CH₃ torsion in 3-methylisothiazole: the A–E splitting

The CH₃ group of 3-methylisothiazole (SMILES Cc1ccsn1) turns about its C–C bond. In cm⁻¹, on 2π-periodic functions,

H = −5.49 d²/dφ² + V, V = 67(1 − cos 3φ)/2 − 7(1 − cos 6φ)/2.

V was fitted to MP2/def2-TZVP energies along a relaxed scan, and F = 5.49 comes from the reduced moment of inertia; the rounded numbers define H.

H mixes the waves exp(imφ) only within a class of m modulo 3. Let E_A and E_E be the lowest levels for m ≡ 0 and m ≡ 1, and bound δ = E_E − E_A. All claims are about this model, not about experiment.

Bounds, including derived ones, are rounded outwards (lower ones down, upper ones up). Widths, ratios and the difference of two Ritz values come from the printed numbers.

With c = cos 3φ, V = 26.5 − 33.5c + 7c² ≥ 0. The positive function exp(bc) has local energy Hψ/ψ = V + 49.41(bc − b²(1 − c²)). At b = 0.38 that is 19.3652 − 14.7242c + 14.1348c², least at c = 0.521, so by Barta's inequality both levels are at least 15.53.

In plane waves the diagonal is 5.49m² + 30, and m is coupled to m ± 3 by −16.75 and to m ± 6 by 1.75. For E_E keep the 3 waves m = −2, 1, 4, whose diagonal entries are 51.96, 35.49, 117.84. The lowest eigenvector of this block is about (0.491, 0.859, 0.143), and gives E_E ≤ 23.139.

Since V ≥ 0 and E_E ≤ 23.2, on the omitted waves H − E_E is at least the diagonal matrix 5.49m² − 23.2, which is 114.05 at m = −5, 245.81 at m = 7, 328.16 at m = −8 and 525.8 at m = 10, and larger beyond. Eliminating them (a Schur complement) therefore takes at most Σₘ H_am H_mb/(5.49m² − 23.2) from the block, as a matrix in a and b. The corners lose 16.75²/114.05 + 1.75²/328.16 = 2.4693 at m = −2 and 16.75²/245.81 + 1.75²/525.8 = 1.1472 at m = 4; the off-diagonal entries beside them lose −0.257 and −0.119, and the diagonal loses 0.0393 at m = 1. With 22.714 subtracted from its diagonal, the lowered block has the positive pivots 26.78, 2.578, 0.032. So E_E ≥ 22.714.

Keeping more waves of least |m| in each class gives:

waves | E_A | E_E | δ | width/final δ | time
1 | [1, 30] | ≤ 35.5 | no bound | – | 2 ms
3 | [20.6317, 20.7166] | [22.714, 23.139] | [1.99, 2.51] | 0.24 | 8 ms
5 | [20.64488, 20.64515] | [22.809385, 22.809486] | [2.16423, 2.16461] | 0.00018 | 20 ms
7 | [20.644903, 20.644906] | [22.809389, 22.809403] | [2.164483, 2.164500] | 7.9×10⁻⁶ | 30 ms

With 1 wave the omitted floor, 21.96 at |m| = 2, is not above the rounded upper bound 35.5, so E_E has no Schur bound. Barta's bound misses E_A by 5.1, or 2.4 times δ, and the Schur bound overtakes it with 3 waves. The two levels' brackets separate with 3 waves. The difference of two Ritz values is no bound: with 1 wave it is 5.5. For 3-methylisothiazole the splitting is 64.889 to 64.891 GHz, 0.394 of the free rotor's value 5.49 cm⁻¹.

Changing one thing at a time:

change | waves | E_A | δ | lower end/2.164483
CD₃ (F = 2.87) | 9 | [16.039, 16.040] | [0.3751, 0.3752] | 0.173
CT₃ (F = 1.99) | 9 | [13.554, 13.555] | [0.1040, 0.1042] | 0.0480
cos 6φ term dropped | 7 | [23.786, 23.787] | [2.08375, 2.08377] | 0.963
coefficient 67 lowered to 57 | 7 | [17.987, 17.988] | [2.620, 2.621] | 1.21
coefficient 67 raised to 77 | 7 | [23.083, 23.084] | [1.784, 1.785] | 0.824

Without the term in cos 6φ H is Mathieu's operator with q = 67/49.41 ≈ 1.35600. The deep-well formula 296.46·√(2/π)·q^(3/4)·exp(−4√q) gives 2.820, which is 1.35 times the certified 2.08375.

Gaps and ratios use the printed bounds unless stated. Intermediate decimals and uncertified values are each rounded from full precision. The final splitting is the row with 7 waves.